Local energies for the spin-1/2 XXZ model on two squares that share a corner

The bonds ⟨ij⟩ are 1–2, 1–3, 2–4, 3–4, 4–5, 4–6, 5–7, 6–7. H = Σ J [SᵢˣSⱼˣ + SᵢʸSⱼʸ + Δ SᵢᶻSⱼᶻ], in the sector whose total Sᶻ is N below its maximum. Enclose the lowest eigenvalue E₀ for
  (a) N = 2; J = 4 on 1–2, 1–3, 5–7, 6–7 and 8 elsewhere; Δ = 1
  (b) N = 2; J = 4; Δ = 0
  (c) N = 2; J = 4; Δ = 1

Bounds are rounded outwards (lower ones down, upper ones up). Percentages come from the rounded numbers as printed.

(a) Turn sites 1, 4 and 7 by π about z, which reverses the sign of the transverse terms (Marshall). No off-diagonal element is positive, so by Perron–Frobenius some ground state is nonnegative and has every symmetry. Up to the site permutations (1 7)(2 5 3 6) and (2 3), the amplitudes (with their weights) are ψ₁ on ↓↓↑↑↑↑↑ (4), ψ₂ on ↓↑↑↓↑↑↑ (2), ψ₃ on ↓↑↑↑↓↑↑ (4), ψ₄ on ↓↑↑↑↑↑↓ (1), ψ₅ on ↑↓↓↑↑↑↑ (2), ψ₆ on ↑↓↑↓↑↑↑ (4), ψ₇ on ↑↓↑↑↓↑↑ (4). The weight w counts the configurations that share an amplitude. H is symmetric for the squared norm Σ wψ², and ⟨H⟩ = Σ wψ(Hψ)/Σ wψ². On the amplitudes, H acts as
  (Hψ)₁ = 6ψ₁ − 4ψ₂ − 2ψ₅
  (Hψ)₂ = −8ψ₁ − 8ψ₂ − 8ψ₃ − 4ψ₆
  (Hψ)₃ = −4ψ₂ + 2ψ₃ − 2ψ₄ − 4ψ₇
  (Hψ)₄ = −8ψ₃ + 4ψ₄
  (Hψ)₅ = −4ψ₁ − 8ψ₆
  (Hψ)₆ = −2ψ₂ − 4ψ₅ − 2ψ₆ − 8ψ₇
  (Hψ)₇ = −4ψ₃ − 8ψ₆
The row sums are 0, −28, −8, −4, −12, −16, −12, so E₀ ≥ −28 (Gershgorin).

For any positive ψ, the lowest level is a weighted average of the entry-by-entry ratios Hψ/ψ, as the overlap of ψ with that nonnegative ground state shows. So the least ratio is a lower bound (Barta), while ⟨H⟩ is an upper bound. ψ = (2, 6, 2, 1, 2, 3, 2) gives Hψ = (−16, −92, −30, −12, −32, −42, −32), with ratios of about −8, −15.33, −15, −12, −16, −14, −16. The least gives E₀ ≥ −16, and ⟨H⟩ = (−128 − 1104 − 240 − 12 − 128 − 504 − 256)/(16 + 72 + 16 + 1 + 8 + 36 + 16) = −2372/165 ≤ −14.3757.

ψ = (2, 8, 3, 2, 3, 4, 3) gives Hψ = (−26, −120, −42, −16, −40, −60, −44), with ratios of about −13, −15, −14, −8, −13.33, −15, −14.67. The least gives E₀ ≥ −15, and ⟨H⟩ = (−208 − 1920 − 504 − 32 − 240 − 960 − 528)/(16 + 128 + 36 + 4 + 18 + 64 + 36) = −2196/151 ≤ −14.5430.

ψ = (19, 83, 29, 13, 29, 42, 31) gives Hψ = (−276, −1216, −424, −180, −412, −614, −452), with ratios of about −14.53, −14.65, −14.62, −13.85, −14.21, −14.62, −14.58. The least gives E₀ ≥ −1216/83 ≥ −14.6507, and ⟨H⟩ = (−20976 − 201856 − 49184 − 2340 − 23896 − 103152 − 56048)/(1444 + 13778 + 3364 + 169 + 1682 + 7056 + 3844) ≤ −14.5978.

Hence −14.6507 ≤ E₀ ≤ −14.5978, a gap of 0.80% of the trial energy's depth below the best unsymmetrized configuration (at −8). Numerically (uncertified) E₀ ≈ −14.5988, so the lower bound has 98% of the slack.

(b) Now
  (Hψ)₁ = −2ψ₂ − 2ψ₅
  (Hψ)₂ = −4ψ₁ − 4ψ₃ − 4ψ₆
  (Hψ)₃ = −2ψ₂ − 2ψ₄ − 4ψ₇
  (Hψ)₄ = −8ψ₃
  (Hψ)₅ = −4ψ₁ − 4ψ₆
  (Hψ)₆ = −2ψ₂ − 2ψ₅ − 4ψ₇
  (Hψ)₇ = −4ψ₃ − 4ψ₆
The row sums are −4, −12, −8, −8, −8, −8, −8, so E₀ ≥ −12.

ψ = (2, 5, 4, 4, 3, 4, 4) gives Hψ = (−16, −40, −34, −32, −24, −32, −32), with ratios −8, −8, −8.5, −8, −8, −8, −8. The least gives E₀ ≥ −17/2 = −8.5, and ⟨H⟩ = (−128 − 400 − 544 − 128 − 144 − 512 − 512)/(16 + 50 + 64 + 16 + 18 + 64 + 64) = −592/73 ≤ −8.1095.

ψ = (8, 20, 17, 17, 12, 16, 16) gives Hψ = (−64, −164, −138, −136, −96, −128, −132), with ratios of about −8, −8.2, −8.12, −8, −8, −8, −8.25. The least gives E₀ ≥ −33/4 = −8.25, and ⟨H⟩ = (−2048 − 6560 − 9384 − 2312 − 2304 − 8192 − 8448)/(256 + 800 + 1156 + 289 + 288 + 1024 + 1024) ≤ −8.1141.

ψ = (28, 71, 60, 59, 42, 56, 57) gives Hψ = (−226, −576, −488, −480, −336, −454, −464), with ratios of about −8.07, −8.11, −8.13, −8.14, −8, −8.11, −8.14. The least gives E₀ ≥ −464/57 ≥ −8.1404, and ⟨H⟩ = (−25312 − 81792 − 117120 − 28320 − 28224 − 101696 − 105792)/(3136 + 10082 + 14400 + 3481 + 3528 + 12544 + 12996) ≤ −8.1150.

Hence −8.1404 ≤ E₀ ≤ −8.1150, a gap of 0.31% of the trial energy's depth below the best unsymmetrized configuration (at 0). Numerically E₀ ≈ −8.1153, so the lower bound has 99% of the slack.

(c) Now
  (Hψ)₁ = 4ψ₁ − 2ψ₂ − 2ψ₅
  (Hψ)₂ = −4ψ₁ − 4ψ₂ − 4ψ₃ − 4ψ₆
  (Hψ)₃ = −2ψ₂ − 2ψ₄ − 4ψ₇
  (Hψ)₄ = −8ψ₃
  (Hψ)₅ = −4ψ₁ − 4ψ₆
  (Hψ)₆ = −2ψ₂ − 2ψ₅ − 4ψ₇
  (Hψ)₇ = −4ψ₃ − 4ψ₆
The row sums are 0, −16, −8, −8, −8, −8, −8, so E₀ ≥ −16.

ψ = (1, 2, 1, 1, 1, 1, 1) gives Hψ = (−2, −20, −10, −8, −8, −10, −8), with ratios −2, −10, −10, −8, −8, −10, −8. The least gives E₀ ≥ −10, and ⟨H⟩ = (−8 − 80 − 40 − 8 − 16 − 40 − 32)/(4 + 8 + 4 + 1 + 2 + 4 + 4) = −224/27 ≤ −8.2962.

ψ = (4, 17, 9, 8, 6, 9, 8) gives Hψ = (−30, −156, −82, −72, −52, −78, −72), with ratios of about −7.5, −9.18, −9.11, −9, −8.67, −8.67, −9. The least gives E₀ ≥ −156/17 ≥ −9.1765, and ⟨H⟩ = (−480 − 5304 − 2952 − 576 − 624 − 2808 − 2304)/(64 + 578 + 324 + 64 + 72 + 324 + 256) = −7524/841 ≤ −8.9464.

ψ = (11, 54, 29, 26, 17, 27, 25) gives Hψ = (−98, −484, −260, −232, −152, −242, −224), with ratios of about −8.91, −8.96, −8.97, −8.92, −8.94, −8.96, −8.96. The least gives E₀ ≥ −260/29 ≥ −8.9656, and ⟨H⟩ = (−4312 − 52272 − 30160 − 6032 − 5168 − 26136 − 22400)/(484 + 5832 + 3364 + 676 + 578 + 2916 + 2500) ≤ −8.9590.

Hence −8.9656 ≤ E₀ ≤ −8.9590, a gap of 0.13% of the trial energy's depth below the best unsymmetrized configuration (at −4). Numerically E₀ ≈ −8.95904, so the lower bound has over 99% of the slack.